Combining N-representability conditions on a budget: 8 electrons in 7 orbitals of the molecule CC1=CC1O

The molecule C₄H₆O (SMILES CC1=CC1O, with its heavy atoms numbered from the left). Bond lengths in Å: C1–C2 1.47; C2–C3 1.31; C3–C4 1.49. We keep 8 electrons in 7 localized RHF/6-31G orbitals, and freeze the other 30. Filled in the mean field: 1 = σ(C1–C2), 2 = σ(C3–C4), 3 = p(O), 4 = π(C2–C3). Empty: 5 = π*(C2–C3), 6 = σ*(C3–C4), 7 = σ*(C1–C2).

H = Σ h_pq E_pq + ½ Σ (pq|rs)(E_pq E_rs − δ_qr E_ps), where E_pq = a_p†a_q + b_p†b_q, and a and b annihilate up and down electrons. Our bounds are for this finite model, defined by these rounded integrals, with h_pq = h_qp, (pq|rs) = (qp|rs) = (rs|pq) and all others zero. Repulsion integrals under 8 were replaced by their mean field. All energies are in millihartree.
h11 = −3048, h22 = −3170, h33 = −2567, h44 = −2767, h55 = −2515, h66 = −2341, h77 = −1998, h12 = 71, h13 = −3, h14 = 1, h17 = 286, h23 = −58, h24 = 37, h25 = −16, h26 = 3, h27 = 5, h34 = −1, h35 = 25, h36 = 14, h37 = 4, h45 = −90, h56 = −2, h57 = −2, h67 = −25
(11|11) = 702, (11|22) = 248, (11|33) = 176, (11|44) = 358, (11|55) = 409, (11|66) = 251, (11|77) = 649, (22|22) = 655, (22|33) = 274, (22|44) = 399, (22|55) = 400, (22|66) = 608, (22|77) = 251, (33|33) = 755, (33|44) = 211, (33|55) = 205, (33|66) = 288, (33|77) = 173, (44|44) = 449, (44|55) = 464, (44|66) = 399, (44|77) = 351, (55|55) = 505, (55|66) = 404, (55|77) = 402, (66|66) = 612, (66|77) = 252, (77|77) = 651
(14|14) = 19, (15|15) = 29, (17|17) = 152, (24|24) = 21, (25|25) = 17, (26|26) = 153, (36|36) = 9, (45|45) = 137, (46|46) = 13, (47|47) = 12, (56|56) = 15, (57|57) = 24
(11|12) = 18, (11|17) = −24, (11|27) = 29, (11|37) = −8, (11|45) = 124, (22|12) = −25, (22|17) = −43, (22|27) = −33, (22|36) = −24, (22|45) = −76, (33|17) = −19, (33|24) = −11, (33|25) = 8, (33|26) = −49, (33|27) = −9, (33|35) = −25, (33|36) = 52, (33|37) = 11, (44|12) = −12, (44|17) = −76, (44|26) = 53, (44|36) = −15, (55|12) = −10, (55|17) = −92, (55|23) = −8, (55|26) = 66, (55|35) = 8, (55|36) = −16, (55|45) = 15, (55|67) = −8, (66|12) = −23, (66|17) = −45, (66|27) = −29, (66|36) = −23, (66|45) = −75, (77|12) = 17, (77|27) = 30, (77|37) = −8, (77|45) = 117
(12|17) = 12, (14|15) = 22, (14|47) = −14, (14|57) = −20, (15|47) = −17, (15|57) = −24, (17|27) = 9, (17|45) = −40, (23|26) = −13, (24|25) = −17, (24|46) = 12, (24|56) = −14, (25|46) = −12, (25|56) = 15, (26|45) = −53, (26|67) = −15, (27|45) = 15, (46|56) = −13, (47|57) = 16

What is the best lower bound on the energy E of the lowest singlet that we can find, if the conditions that we add to P, Q and G may cost 3000 in all? The variational 2-RDM (two-electron reduced density matrix) lower bound, or bootstrap, is a semidefinite program. Its unknowns are the one- and two-body moments (expectation values), and it minimizes ⟨H⟩ under conditions that the true state meets. The moments that it finds, the minimizer, need not be those of any state. They can be taken real, and averaged over spin rotations. We start with the sum rules ⟨N⟩ = 8, ⟨E_pq N⟩ = 8⟨E_pq⟩ and ⟨S²⟩ = 0, and with ⟨O†O⟩ ≥ 0 for every O that removes two electrons (the P condition), adds two (Q) or moves one (G).

For orbital 1, say, α1 = a1†a1, β1 = b1†b1, α1′ = 1 − α1, n1 = E11, m1 = 2 − n1, S1 is its spin, and z1 and s1 project on zero and single occupation. A configuration lists the number of electrons in each orbital. The upper bound comes from a truncated configuration-interaction (CI) trial state, here CI with a fixed number of electrons in each group of orbitals (2 in {1,7}, 2 in {2,6}, 2 in {3}, 2 in {4,5}), at −14015.520. Its main configurations, with their weights rounded down, are 2222000 95.2%, 2220200 2.9%, 2022020 0.73%, 0222002 0.52%, 2121110 0.28%, 1221101 0.18%. We build several such states with the help of full CI, which is affordable here, and pick one with a small error. Full CI also guides the search, by showing how much is left to gain. Numbers are computed in floating point unless they are called proved. Proved bounds are rounded outwards. Unproved energies and gains can be off by 1 in their last digit, as we round them so that they add up. Working uses the printed numbers, an expectation value given without working uses the unrounded moments, and a 0 may be a small number rounded.

P, Q and G give −14021.251, which leaves a gap of 5.731. We show a few of the moments, rounded, in units of 10⁻⁵. We mostly pick ones that differ a lot from the trial state's, or that a test below depends on.
moment | meaning | trial state | minimizer
z1 | σ(C1–C2) empty | 546 | 730
m1m2 | holes in σ(C1–C2) times holes in σ(C3–C4) | 24 | 1519
m2n7 | holes in σ(C3–C4) times electrons in σ*(C1–C2) | 24 | 1453
S1·S5 | spin correlation of σ(C1–C2) and π*(C2–C3) | 29 | 113
E71² | a pair from σ(C1–C2) to σ*(C1–C2) | −14727 | −15999
E41E75 | electrons from σ(C1–C2) to π(C2–C3) and from π*(C2–C3) to σ*(C1–C2) | 2051 | 2651
E72E54 | electrons from σ(C3–C4) to σ*(C1–C2) and from π(C2–C3) to π*(C2–C3) | 0 | −9584
Against the trial state, the minimizer changes the terms of H that move no electrons by +6.40. Among the others, it saves most on moving two electrons from σ(C3–C4) and π(C2–C3) to π*(C2–C3) and σ*(C1–C2) (−2.88), then a pair from σ(C1–C2) to σ*(C1–C2) (−1.93), then a pair from σ(C3–C4) to σ*(C3–C4) (−1.62).
With K = n5 + n6 + n7 electrons excited, ⟨K(K − 1)⟩/⟨K⟩ would be 1 for double excitations alone. It is 1.05 in the trial state and 1.68 in the minimizer, whose excitations come in larger bunches.

Erdahl's T1 condition is ⟨O†O + OO†⟩ ≥ 0 for any sum O of products of three annihilators. The three-body terms cancel. T2 is like T1, but for products of a creator followed by two annihilators. The negative eigenvalues of the whole T1 matrix, over spin orbitals, add up to −10394 in those units, with most weight on products of the orbitals 246 (12%), 157 (12%), 256 (8%) and 147 (8%). Those of T2 add up to −54215, led by 4†17 (4%), 5†45 (3%), 4†45 (3%) and 5†26 (3%).

To find the numbered tests, we scan thousands of simple inequalities at the minimizer, and pick a few that it breaks, favouring short ones with a large estimated gain.

(1) The spin of π*(C2–C3) can couple to σ(C1–C2) only while that holds one electron, and S1·S5 is −¾ in a singlet and ¼ in a triplet. So S1·S5 ≤ ¼ s1.
⟨¼ s1 − S1·S5⟩ = ¼(63) − 113 ≈ −97, which is impossible. The trial state gives 18.5. Mixing in 97/115.5 ≈ 84% of the trial state would repair it, so alone it can close at most that much of the gap.

(2) X = β1′ + β5 − α1′ takes integer values, so X(X − 1) ≥ 0.
⟨½X(X − 1)⟩ = ⟨α1′ − α1′β1′ − α1′β5 + β1′β5⟩ = 762 − 730 − 348 + 273 = −43, which is impossible. The trial state gives 76. So alone it can close at most 43/119 ≈ 36% of the gap.

(3) This tests the amplitude for moving two electrons from σ(C1–C2) and π*(C2–C3) to π(C2–C3) and σ*(C1–C2) with the T2 operators u = b1†a1b5, v = b4†a1b7 and w = b1†a4b7, writing (u,v) for ⟨u†v + vu†⟩.
(u,u) = ⟨α1β1′β5 + α1′β1β5′⟩ = ⟨α1′ − α1′β1′ − α1′β5 + β1′β5⟩ = 762 − 730 − 348 + 273 = −43, which is already impossible
(v,v) = ⟨α1β4′β7 + α1′β4β7′⟩ = ⟨α1′ − α1′β4′ − α1′β7 + β4′β7⟩ = 762 − 321 − 726 + 225 = −60, which is already impossible
(w,w) = ⟨β1′α4β7 + β1α4′β7′⟩ = ⟨α4′ − β1′α4′ + β1′β7 − α4′β7⟩ = 3391 − 321 + 755 − 277 = 3548
(u,v) = ⟨−b1†b7†b5b4⟩ = −5
(u,w) = ⟨a4†b7†b5a1⟩ = 625
(v,w) = ⟨−a4†b4†b1a1⟩ = −314
For O = 6u − 3v − w, (O,O) = 36(−43) + 9(−60) + 3548 − 36(−5) − 12(625) + 6(−314) = −7744, which is impossible. The trial state gives 971.

(4) W = S1·S4 − 2 S1·S5 vanishes unless σ(C1–C2) has an unpaired electron. If only orbital 4 has one too, W ≥ −¾, and if only 5 has, W ≥ −½. If both have, W is −¼ in the quartet and ¼ ± ½√7 in the doublets. So, rounding down, W ≥ −(9/8) s1.
⟨(9/8) s1 + S1·S4 − 2 S1·S5⟩ = (9/8)(63) + (−112) − 2(113) ≈ −267, which is impossible. The trial state gives 23.6.

Braces limit O to some orbitals. Three sets in braces give the orbitals for each of O's three factors. Doublet or quartet limits O to that spin. We can ask that a few orbitals have a positive reduced density matrix, with only the electron numbers and spins that the other orbitals can complete. Its higher moments are new unknowns, shared with any other condition on those orbitals. Three-positivity is ⟨O†O⟩ ≥ 0 for every O with terms of degree one and three, with the three-body moments as new unknowns.
A condition's cost is its number of Lagrange multipliers: one for an equation or inequality, and r(r + 1)/2 for each spin block with r rows, which makes 3724 for P, Q and G. Its least eigenvalue is that of its matrix at the current minimizer, in the moments' units, with a row for each distinct product of operators. Its gain is the rise in the bound when we add it and solve again. A density matrix has a row for each allowed state. Higher moments are chosen to make the least eigenvalue as large as possible, even where kept conditions share them.
These are the candidates, each tried on its own. Some come from the tests. The others are of types drawn at random, with any orbitals picked from many choices for a large estimated gain, at this minimizer or at the one with another candidate added.
condition | cost | least eigenvalue | gain
(a) (1) alone | 1 | – | 0.155
(b) (2) alone | 1 | – | 0.072
(c) density matrices of {1,2,7}, {1,4,5}, {1,4,7} and {1,5,7} | 420 | −23 | 1.753
(d) T1 on {1,2,4}{4,5,7}{1,2,5,7} | 721 | −282 | 2.487
(e) quartet T2 on {2,4,5,6}†{2,4,5,6}{4,5,6,7} | 820 | −230 | 1.673
(f) T1 on {1,2,4,5,7} | 875 | −282 | 2.588
(g) T1 on {5,6}{2,5,6,7}{1,2,4,6,7} | 1008 | −277 | 2.200
(h) three-positivity on {1,5,7} | 1094 | −111 | 0.908

Do the gains add? We try some pairs.
conditions | cost | sum of their gains | gain together
(a) and (c) | 421 | 1.908 | 1.753
(a) and (d) | 722 | 2.642 | 2.487
(a) and (e) | 821 | 1.828 | 1.781
(a) and (f) | 876 | 2.743 | 2.588
(a) and (h) | 1095 | 1.063 | 0.908
(b) and (f) | 876 | 2.660 | 2.588
(b) and (g) | 1009 | 2.272 | 2.200
(b) and (h) | 1095 | 0.980 | 0.908
(c) and (h) | 1514 | 2.661 | 1.753
(d) and (e) | 1541 | 4.160 | 3.580
(d) and (f) | 1596 | 5.075 | 2.588
(e) and (h) | 1914 | 2.581 | 2.510
Of these pairs, (d) and (f) overlap most, by 2.487. No pair gains much more than its parts.

These are all the combinations that fit the budget and leave no room for another candidate.
conditions | cost | sum of their gains | gain together
(a), (b), (c), (d), (e) and (f) | 2838 | 8.728 | 3.765
(a), (b), (c), (d), (e) and (g) | 2971 | 8.340 | 3.838
(a), (b), (c), (d) and (h) | 2237 | 5.375 | 2.588
(a), (b), (c), (e) and (h) | 2336 | 4.561 | 3.091
(a), (b), (c), (f) and (g) | 2305 | 6.768 | 3.830
(a), (b), (c), (f) and (h) | 2391 | 5.476 | 2.659
(a), (b), (c), (g) and (h) | 2524 | 5.088 | 3.400
(a), (b), (d), (e) and (h) | 2637 | 5.295 | 3.582
(a), (b), (d), (f) and (g) | 2606 | 7.502 | 3.754
(a), (b), (d), (f) and (h) | 2692 | 6.210 | 2.588
(a), (b), (d), (g) and (h) | 2825 | 5.822 | 3.629
(a), (b), (e), (f) and (g) | 2705 | 6.688 | 3.836
(a), (b), (e), (f) and (h) | 2791 | 5.396 | 3.692
(a), (b), (e), (g) and (h) | 2924 | 5.008 | 3.194
(a), (b), (f), (g) and (h) | 2979 | 5.923 | 3.754
We keep (a), (b), (c), (d), (e) and (g). Adding up the separate gains would have chosen (a), (b), (c), (d), (e) and (f), and lost 0.073.

The gap is now 1.893. What is still wrong with the minimizer? The unit is now 10⁻⁴.
moment | meaning | trial state | minimizer
m1n6 | holes in σ(C1–C2) times electrons in σ*(C3–C4) | 2 | 39
m2n7 | holes in σ(C3–C4) times electrons in σ*(C1–C2) | 2 | 38
n6n7 | electrons in σ*(C3–C4) times electrons in σ*(C1–C2) | 2 | 39
E51² | a pair from σ(C1–C2) to π*(C2–C3) | 0 | −294
E72E54 | electrons from σ(C3–C4) to σ*(C1–C2) and from π(C2–C3) to π*(C2–C3) | 0 | −318
Against the trial state, the minimizer changes the terms of H that move no electrons by +2.47. Among the others, it saves most on moving two electrons from σ(C3–C4) and π(C2–C3) to π*(C2–C3) and σ*(C1–C2) (−0.95), then a pair from σ(C1–C2) to π*(C2–C3) (−0.85), then two electrons from σ(C3–C4) and π(C2–C3) to π*(C2–C3) and σ*(C3–C4) (−0.78).

The negative eigenvalues of T1 add up to −56, led by 147 (14%), 246 (10%), 256 (10%) and 157 (9%). Those of T2 add up to −401, led by 5†45 (6%), 4†45 (6%), 6†26 (4%) and 1†17 (3%).

T2′ extends T2 by letting each of its two squares add its own single annihilators, on any of the same orbitals, to O.
Leaving out each addition in turn would lose 0.000, 0.000, 0.116, 0.291, 0.082 and 0.157. So (1), for one, could now be dropped. For comparison, P, Q and G would leave 1.672 with all of T1 at a cost of 6958, or 1.199 with all of T2′ at a cost of 74781.

For the conditions that we kept, the Lagrange multipliers write H as a constant plus terms with nonnegative expectation values (a sum-of-squares certificate, too long to print). Rounding them and the trial state, checking in exact arithmetic and rounding the result outwards proves −14017.414 ≤ E ≤ −14015.520.
Evaluating the certificate in the trial state shows where the remaining gap is, rounded so as to add up: 0.101 in P, 0.120 in Q, 0.667 in G, 0.366 in the density matrices of {1,2,7}, {1,4,5}, {1,4,7} and {1,5,7}, 0.301 in T1 on {1,2,4}{4,5,7}{1,2,5,7}, 0.086 in quartet T2 on {2,4,5,6}†{2,4,5,6}{4,5,6,7} and 0.252 in T1 on {5,6}{2,5,6,7}{1,2,4,6,7}. The other conditions have under 0.001 each. Full CI gives −14016.653, so 1.133 of the gap is the trial state's own error.